Barta bounds for the even (2,1) level of charges 4 and 1 in a plane at R = 2.5

An electron in ℝ² has H = −½Δ − 4/r_A − 1/r_B in atomic units, with A and B fixed 2.5 apart. With ξ = (r_A+r_B)/2.5 and η = (r_B−r_A)/2.5, the even (2,1) state is f(ξ)g(η), where f has 2 nodes and g has one node. We enclose its energy E without any integral.

Bounds are rounded outwards (lower ones down, upper ones up). Gaps come from the printed bounds.

For E = −(8/25)p², 2r_Ar_B(H−E) acts on fg as the sum of
X = −(ξ²−1)∂² − ξ∂ + p²(ξ²−1) − 12.5ξ and Y = −(1−η²)∂² + η∂ + p²(1−η²) − 7.5η.
X's third eigenvalue α and Y's second β grow with p and cancel at this level, so α + β ≥ 0 at some p proves E ≥ −(8/25)p². Barta's inequality, applied between the nodes, keeps them within the ranges of Xf/f and Yg/g for trial functions with the right numbers of nodes. These ratios have poles unless Xf and Yg vanish at the nodes.

From below, take p = 1.67, t = (ξ−1)/(ξ+1) in [0,1), and f = (ξ+1)^(3.243) e^(−1.67ξ)h(t). Then Xf/f has the term (3.34×3.743 − 12.5)ξ ≥ 0.00162, and the rest is −12.4531 − 8.8955t − [t(1−t)²h″ + (0.5 − 2.194t − 4.986t²)h′]/h. Put h = (t−0.0619)(t−0.3685)exp(∫v dt) with v = ℓ + (t−0.0619)(t−0.3685)(0.001), where ℓ ≈ 0.0946 − 0.0081t has the least degree that makes Xf vanish at 0.0619 and 0.3685. That makes the rest
−3.0660 − 0.0150t + 0.0115t² + 0.0010t³ + 0.0011t⁴ − 0.0003t⁵ + (2×10⁻⁵)t⁶ − (1×10⁻⁶)t⁷,
whose turning and end values are −3.0660 at t = 0, −3.0706 at 0.58 and −3.0677 at 1. Adding the ξ term's 0.00162, α ≥ −3.069.
Put g = (η−0.885)exp(∫v dη) with v = ℓ + (η−0.885)(−0.262 + 0.139η), where ℓ ≈ 2.0413 has the least degree that makes Yg vanish at 0.885. Then Yg/g = 2.7889 − 7.5η − 2.7889η² − (1−η²)(4.7822 − 1.4724η + 0.7802η² − 0.1070η³ + 0.0193η⁴) + η(2.2732 − 0.3850η + 0.139η²) − (−5.1371 − 3.8046η + 0.524η² − 0.278η³), the last bracket coming from differentiating the factor (η−0.885). That is
3.1438 + 0.0501η + 0.3041η² − 0.9484η³ + 0.7609η⁴ − 0.1070η⁵ + 0.0193η⁶,
whose turning and end values are 5.2333 at η = −1, 3.1420 at −0.06, 3.1709 at 0.47, 3.1692 at 0.66 and 3.2228 at 1. So β ≥ 3.142, α + β ≥ 0.073, and E ≥ −(8/25)(1.67)² ≥ −0.8925. Here and below, coefficients are shown rounded, but each step and value uses the exact ones.

From above, take p = 1.645, and f = (ξ+1)^(3.299) e^(−1.645ξ)h(t). Then Xf/f has the term (3.29×3.799 − 12.5)ξ ≤ −0.00129, and the rest is −12.503 − 9.234t − [t(1−t)²h″ + (0.5 − 1.982t − 5.098t²)h′]/h. Put h = (t−0.0647)(t−0.3766)exp(∫v dt) with v = ℓ + (t−0.0647)(t−0.3766)(0.001), where ℓ ≈ 0.111 − 0.015t has the least degree that makes Xf vanish at 0.0647 and 0.3766. That makes the rest
−3.503 + 0.025t − 0.025t² − 0.008t³ + 0.003t⁴ − 0.0005t⁵ + (3×10⁻⁵)t⁶ − (1×10⁻⁶)t⁷,
whose turning and end values are −3.503 at t = 0, −3.498 at 0.43 and −3.508 at 1. Adding the ξ term's −0.00129, α ≤ −3.49.
Put g = (η−0.887)exp(∫v dη) with v = ℓ + (η−0.887)(−0.601 + 0.728η), where ℓ ≈ 2.080 has the least degree that makes Yg vanish at 0.887. Then Yg/g = 2.706 − 7.5η − 2.706η² − (1−η²)(5.581 − 5.059η + 5.359η² − 1.815η³ + 0.530η⁴) + η(2.613 − 1.247η + 0.728η²) − (−5.892 − 2.704η + 1.202η² − 1.456η³)
= 3.017 + 2.876η − 4.933η² − 1.060η³ + 4.829η⁴ − 1.815η⁵ + 0.530η⁶,
whose turning and end values are 3.442 at η = −1, 0.460 at −0.67, 3.443 at 0.31, 3.139 at 0.78 and 3.444 at 1. So β ≤ 3.45, α + β ≤ −0.04, and E ≤ −(8/25)(1.645)² ≤ −0.865.

At p = 1.67, α's floor −3.069 becomes −4.85 with the node 0.0619 at 0.0519, −15.57 with the node 0.0619 at 0.0719, −11.59 with the node 0.3685 at 0.3585, −3.87 with the node 0.3685 at 0.3785 and −3.071 without the coefficient 0.001. At p = 1.67, β's floor 3.142 becomes −0.09 with the node 0.885 at 0.835, −4.98 with the node 0.885 at 0.935, 2.81 without the coefficient −0.262 and 3.02 without the coefficient 0.139. Without (ξ+1)^(3.243), Xf/f would fall like −10.83ξ and give no bound.

Tuning p, the nodes and the polynomials in the two exponents, of the listed degrees in t and η, gives these bounds on E. It starts from a fit to the finite-difference results below. The slack is how far the floors lie under α and β at the true p.
degrees | lower | upper | gap/(−E) | slack under α, β | time
2, 1 | −0.902 | −0.751 | 17% | 0.0003, 0.3 | 0.1 s
2, 2 | −0.891 | −0.831 | 6.8% | 0.0003, 0.1 | 0.1 s
3, 3 | −0.888 | −0.869 | 2.1% | 2×10⁻⁶, 0.04 | 0.1 s
3, 4 | −0.8861 | −0.8788 | 0.82% | 2×10⁻⁶, 0.02 | 0.1 s
4, 5 | −0.8857 | −0.8830 | 0.31% | <10⁻⁶, 0.01 | 0.2 s
5, 7 | −0.88522 | −0.88466 | 0.063% | <10⁻⁶, 0.003 | 0.2 s
6, 9 | −0.88510 | −0.88494 | 0.018% | <10⁻⁶, 0.001 | 0.3 s

Finite differences, uncertified, give E ≈ −0.885035 and α = −β ≈ −3.186, with f vanishing at t ≈ 0.063 and 0.371 and g vanishing at η ≈ 0.885.